Certifying the spin gap of a C₁₂H₁₂ non-Kekulé diradical with one hexagon in the Pariser–Parr–Pople model

The molecule is C₁₂H₁₂, with the SMILES [CH2]c1cccc([CH2])c1C(=C)C=C. Its 12 carbons, numbered in that order, have one π orbital each, and the 12 bonds are 1–2–…–7, 8–9–10, 11–12, 2–8, 6–8 and 9–11. The Hamiltonian is H = −t Σ hᵢⱼ + U Σ nᵢ↑nᵢ↓ + Σ Vᵢⱼ(nᵢ − 1)(nⱼ − 1), where hᵢⱼ = Σσ (c†ᵢσ cⱼσ + h.c.) hops along a bond. Here t = 2.4 eV and U = 8 eV. The geometry is idealized as flat, with bonds of 1.4 Å, regular rings, radial bonds from the rings and 120° angles in the chains; 2–8–9–10 and 8–9–11–12 are trans. The last sum has each pair of atoms once. At r Å apart, Vᵢⱼ is the screened form U/(2√(1 + 0.6117r²)) rounded to 0.01 eV, which at the shortest distances gives 2.70 eV at 1.40 Å, 1.87 eV at 2.42 Å and 1.66 eV at 2.80 Å.

For 12 π electrons in this finite lattice model, E(S) is the lowest energy with total spin S. Which spin lies lowest, and by how much?

Bounds are rounded outwards (lower ones down, upper ones up). Gaps and ratios come from the rounded numbers.

The Hückel levels are ±5.6121, ±4.0960, ±3.3941, ±2.6303, ±1.5520 and 0 (twice) eV, so 12 free electrons leave an open shell, with two in the two orbitals at 0 eV. That level is spanned by |1⟩ − |3⟩ + |5⟩ − |7⟩ and 2|1⟩ − |3⟩ + |5⟩ − |8⟩ + |10⟩. Atoms 1, 3, 5, 7, 8, 10 and 11 form one sublattice, against five in the other, so Ovchinnikov's rule suggests S = 1. The table has the first four of the seven possible spins.

S | multiplets | free electrons | E(S) ≤ (Lanczos vector)
0 | 226,512 | −34.57 | −21.619
1 | 382,239 | −34.57 | −22.057
2 | 196,625 | −31.47 | −20.133
3 | 44,044 | −26.20 | −16.717

The trial states suggest Δ = E(0) − E(1) ≈ 0.438 eV, but a positive lower bound on Δ needs a lower bound on E(0) above −22.057 eV. We minimize ⟨H⟩ over moments for which ⟨A†B⟩ is a positive semidefinite matrix, and verify the dual solution in interval arithmetic. The sector enters as ⟨A†Z⟩ = 0 for Z = Σnᵢ − 12 and the total Sᶻ − S and S⁺, which annihilate a multiplet's top state. Moments are averaged over particle–hole conjugation. Rung 0 draws A and B from 1, cᵢσ, nᵢ, nᵢ↑nᵢ↓, cᵢ↑cᵢ↓ and the spins Sᵢ, and each later rung adds a family, all together with adjoints, spin-rotated images and i ↔ j.

rung | added | moments | seconds | E(0) ≥ | E(1) ≥ | Δ ≥ | Δ ≤
0 | – | 311 and 552 | 0.4 | −34.570 | −34.570 | −12.513 | 12.951
1 | nᵢ↓cᵢ↑ on the 12 atoms | 408 and 750 | 0.7 | −24.982 | −24.402 | −2.925 | 2.783
2 | c†ᵢσ cⱼσ′ and cᵢσ cⱼσ′ on the 12 bonds | 876 and 1864 | 6.1 | −23.908 | −23.289 | −1.851 | 1.670
3 | Sᶻᵢcⱼ↑ + S⁻ᵢcⱼ↓ on the 12 bonds | 1216 and 2544 | 13 | −22.808 | −22.684 | −0.751 | 1.065
4 | nᵢcⱼ↑ on the 12 bonds | 1756 and 3640 | 32 | −22.706 | −22.563 | −0.649 | 0.944

No rung proves Δ > 0: the last leaves 1.087 eV between the bounds on E(0), which is 2.5 times the expected gap. The differences of each rung's two lower bounds, −0.580, −0.619, −0.124 and −0.143 eV from rung 1 on, are only estimates, and rungs 1, 2, 3 and 4 have the sign opposite to the trial states'.

Fixing Sᶻ = 0 alone could never prove this order, since the triplet has such a component too. At rung 2 the bound with no condition on the spin is −23.966 eV, against −23.908 eV for S = 0.

Some uncertified moments at rung 4, beside the trial states', are:

moment | S = 0, optimum | S = 0, trial | S = 1, optimum | S = 1, trial
⟨Sᶻ₁⟩ | 0.000 | 0.000 | 0.298 | 0.328
⟨Sᶻ₂⟩ | 0.000 | 0.000 | −0.055 | −0.084
⟨Sᶻ₃⟩ | 0.000 | 0.000 | 0.139 | 0.168
⟨Sᶻ₄⟩ | 0.000 | 0.000 | −0.041 | −0.076
⟨Sᶻ₅⟩ | 0.000 | 0.000 | 0.139 | 0.168
⟨Sᶻ₆⟩ | 0.000 | 0.000 | −0.055 | −0.084
⟨Sᶻ₇⟩ | 0.000 | 0.000 | 0.298 | 0.328
⟨Sᶻ₈⟩ | 0.000 | 0.000 | 0.137 | 0.172
⟨h₁₂⟩ | 1.146 | 0.828 | 1.124 | 1.135
⟨h₂₃⟩ | 1.005 | 1.146 | 1.016 | 0.991
⟨h₂₈⟩ | 0.949 | 1.059 | 0.950 | 0.955
⟨h₃₄⟩ | 1.230 | 1.232 | 1.224 | 1.232
⟨h₄₅⟩ | 1.230 | 1.239 | 1.224 | 1.233
⟨h₅₆⟩ | 1.004 | 1.139 | 1.015 | 0.990
⟨h₆₇⟩ | 1.146 | 0.829 | 1.124 | 1.135
⟨h₆₈⟩ | 0.950 | 1.066 | 0.951 | 0.957
electrons per orbital at −2.6303 | 1.896 | 1.888 | 1.888 | 1.891
electrons per orbital at −1.5520 | 1.815 | 1.790 | 1.775 | 1.810
electrons per orbital at 0.0000 | 1.000 | 1.000 | 1.000 | 1.000
electrons per orbital at 1.5520 | 0.184 | 0.210 | 0.225 | 0.190

For the plain Hubbard model on the same graph, in units of t, the first rungs give these lower bounds on Δ.

model | E(1) ≤ | E(0) ≤ | difference | rung 1 | rung 2 | rung 3
Hubbard, U = 1t | −11.823 | −11.729 | 0.094 | −0.338 | −0.338 | −0.117
Hubbard, U = 2t | −9.699 | −9.550 | 0.149 | −0.685 | −0.666 | −0.225
Hubbard, U = 4t | −6.686 | −6.486 | 0.200 | −1.170 | −1.063 | −0.369